Gap at charge neutrality of a Dirac cone in a hexagonal superlattice with plane group p6

In the infinite plane, H = σ·p + U + mσz with p = −i∇ and

U = 0.2 C₁ − 0.05 C₃
m = 0.3 + 0.1 C₂
C₁ = cos x + cos y + cos(x − y)
C₂ = cos(2x − y) + cos(x − 2y) + cos(x + y)
C₃ = cos(3x − 2y) + cos(2x + y) + cos(x − 3y)

The coordinates are the phases of the reciprocal basis vectors b₁ and b₂, the second anticlockwise of the first, and energies are in units of ħ|b₁| times the cone's velocity. Reciprocal vectors G = (h, j) have integer entries, and |G|² = h² + hj + j². Number the bands in order as …, −1, 1, …, continuing from the bare cones. Bound Δ = min E₁(k) − max E₋₁(k).

Bounds, including those on ‖W‖ and |k| below, are rounded outwards (lower ones down, upper ones up). Percentages and bounds on Δ come from the printed numbers.

Subdivision bounds the two entries of W = U + mσz: −0.03 ≤ 0.3 + 0.2 C₁ + 0.1 C₂ − 0.05 C₃ ≤ 1.06 and −0.83 ≤ −0.3 + 0.2 C₁ − 0.1 C₂ − 0.05 C₃ ≤ 0.12. So ‖W‖ ≤ 1.06.

H has no lowest level, so a truncated matrix A gives no bound by itself. In the window |E| < 0.62, and for |k| ≤ 0.578, an omitted wave keeps a margin d = |G| − 0.578 − 1.06 − 0.62. If every d is positive, the omitted block of H − E has an inverse between ±1/d, even while W is being switched on. So by the Schur complement, with N states kept, bands −1 and 1 lie between levels N/2 and N/2 + 1 of A − R and the same levels of A + R, where R = Σ W|p⟩⟨p|W/d over the omitted states. A bound counts only if it falls inside the window. Where a coarse search puts the edges:

states | least d | E₋₁ at Γ, in A | certified | E₁ at Γ, in A | certified
14 | (√3 − 0.578) − 1.68 ≈ −0.53 | −0.2618 | no bound | 0.2775 | no bound
38 | (√7 − 0.578) − 1.68 ≈ 0.39 | −0.2653 | [−0.277, −0.253] | 0.2798 | [0.269, 0.291]
86 | (√13 − 0.578) − 1.68 ≈ 1.35 | −0.26520 | [−0.26529, −0.26511] | 0.27963 | [0.27957, 0.27968]

In A, E₋₁ is too high with 14 states, and E₁ is too low with 14 states and too high with 38 states. The lattice's symmetries, with the spin turned to match, leave 1/6 of the zone, a triangle with corners Γ = (0, 0), K′ = (2/3, −1/3) and K = (1/3, 1/3).

k | bare cones | E₋₁ | E₁
Γ | 0, 0 | [−0.266, −0.265] | [0.279, 0.280]
(1/2, 0) | −0.50, 0.50 | [−0.492, −0.490] | [0.519, 0.520]
K′ | −0.58, 0.58 | [−0.522, −0.521] | [0.537, 0.539]

A is affine in k. On a triangle, the top Ritz value of A + R in the centre's states up to band −1 is convex, and so greatest at a corner. Six triangles give E₋₁ ≤ −0.258:

corners | top Ritz value there
Γ, (1/12, −1/24), (1/12, 1/12) | −0.258, −0.269, −0.285
(1/12, −1/24), (1/6, −1/12), (1/12, 1/12) | −0.269, −0.290, −0.284
(1/12, 1/12), (1/6, −1/12), (1/6, 1/6) | −0.293, −0.273, −0.356
(1/6, −1/12), (1/3, −1/6), (1/6, 1/6) | −0.285, −0.354, −0.336
(1/6, 1/6), (1/3, −1/6), K | −0.364, −0.306, −0.491
(1/3, −1/6), K′, K | −0.346, −0.482, −0.441

For E₁, add to A − R a large multiple of the projector on the centre's states up to band −1. By its rank, the least eigenvalue is still at most the level that bounds E₁. That is concave, and so least at a corner. Six triangles give E₁ ≥ 0.273:

corners | least eigenvalue there
Γ, (1/12, −1/24), (1/12, 1/12) | 0.273, 0.284, 0.299
(1/12, −1/24), (1/6, −1/12), (1/12, 1/12) | 0.284, 0.304, 0.299
(1/12, 1/12), (1/6, −1/12), (1/6, 1/6) | 0.307, 0.288, 0.372
(1/6, −1/12), (1/3, −1/6), (1/6, 1/6) | 0.299, 0.370, 0.351
(1/6, 1/6), (1/3, −1/6), K | 0.380, 0.320, 0.502
(1/3, −1/6), K′, K | 0.361, 0.494, 0.452

Conversely, E₋₁ ≥ −0.26529 at Γ and E₁ ≤ 0.27968 there too, so Δ ≤ 0.54497. The slack is the distance to that, as a share of its size. Now bisect the worst cell repeatedly, each half keeping its parent's bound if that is better.

triangles | max E₋₁ ≤ | min E₁ ≥ | Δ ≥ | slack | time
6 + 6 | −0.258 | 0.273 | 0.531 | 2.6% | 0.2 s
24 + 24 | −0.26511 | 0.27957 | 0.54468 | 0.053% | 0.8 s

So 0.54468 ≤ Δ ≤ 0.54497. Discarding the cells whose bounds rule them out puts the maximum within 0.037 of Γ and the minimum within 0.019 of Γ, up to symmetry.